A sum of squares for two coupled anharmonic coordinates

(a) A particle in two dimensions has H = −∇² + V with V = x²y² + y⁴ + x²/4 (ħ²/2m = 1). E₀ is its lowest energy. Enclose E₀ between a sum of squares and a Gaussian.
(b) As in (a), with V = x²y² + y⁴ + 2x².
(c) As in (a), with V = x²y² + y⁴ + 9x².

Bounds are rounded outwards (lower ones down, upper ones up). Gaps and percentages come from the rounded numbers as printed.

(a) For any real vector field W, H = ΣAᵢ†Aᵢ + U with Aᵢ = ∂ᵢ + Wᵢ and U = V + div W − |W|². So E₀ ≥ min U.

W = (x/2, y/2) has div W = 1 and |W|² = x²/4 + y²/4, so
  U = x²y² + y⁴ − y²/4 + 1
    = (y² − 1/8)² + x²y² + 63/64
and E₀ ≥ 63/64 > 0.98.

W = (x/2, y) has div W = 3/2 and |W|² = x²/4 + y², so
  U = x²y² + y⁴ − y² + 3/2
    = (y² − 1/2)² + x²y² + 5/4
and E₀ ≥ 5/4 = 1.25.

Upper bound. Let ψ² be Gaussian with variances (α, β) and mean 0, so that its kinetic energy is 1/(4α) + 1/(4β). Here ⟨V⟩ = αβ + 3β² + α/4. With α = 2/3 and β = 1/3, E₀ ≤ (3/8 + 3/4) + (2/9 + 1/3 + 1/6) = 133/72 < 1.85.

So 1.25 ≤ E₀ ≤ 1.85, a gap of 33% of the zero-point energy. Numerically (uncertified) E₀ ≈ 1.816. On the same scale the lower bounds 0.98 and 1.25 miss it by 46% and 31%, and the upper by 1.9%.

(b) W = (4x/3, 4y/3) has div W = 8/3 and |W|² = 16x²/9 + 16y²/9, so
  U = x²y² + y⁴ + 2x²/9 − 16y²/9 + 8/3
    = (y² − 8/9)² + x²y² + 2x²/9 + 152/81
and E₀ ≥ 152/81 > 1.876.

W = (7x/5, y) has div W = 12/5 and |W|² = 49x²/25 + y², so
  U = x²y² + y⁴ + x²/25 − y² + 12/5
    = (y² − 1/2)² + x²y² + x²/25 + 43/20
and E₀ ≥ 43/20 = 2.15.

Upper bound. Here ⟨V⟩ = αβ + 3β² + 2α. With α = 1/3 and β = 1/3, E₀ ≤ (3/4 + 3/4) + (1/9 + 1/3 + 2/3) = 47/18 < 2.612.

So 2.150 ≤ E₀ ≤ 2.612, a gap of 18% of the zero-point energy. Numerically (uncertified) E₀ ≈ 2.5907. On the same scale the lower bounds 1.876 and 2.150 miss it by 28% and 17%, and the upper by 0.82%.

(c) W = (x, y) has div W = 2 and |W|² = x² + y², so
  U = x²y² + y⁴ + 8x² − y² + 2
    = (y² − 1/2)² + x²y² + 8x² + 7/4
and E₀ ≥ 7/4 = 1.75.

W = (3x, y) has div W = 4 and |W|² = 9x² + y², so
  U = x²y² + y⁴ − y² + 4
    = (y² − 1/2)² + x²y² + 15/4
and E₀ ≥ 15/4 = 3.75.

Upper bound. Here ⟨V⟩ = αβ + 3β² + 9α. With α = 1/6 and β = 1/3, E₀ ≤ (3/2 + 3/4) + (1/18 + 1/3 + 3/2) = 149/36 < 4.14.

So 3.75 ≤ E₀ ≤ 4.14, a gap of 9.5% of the zero-point energy. Numerically (uncertified) E₀ ≈ 4.119. On the same scale the lower bounds 1.75 and 3.75 miss it by 58% and 9.0%, and the upper by 0.51%.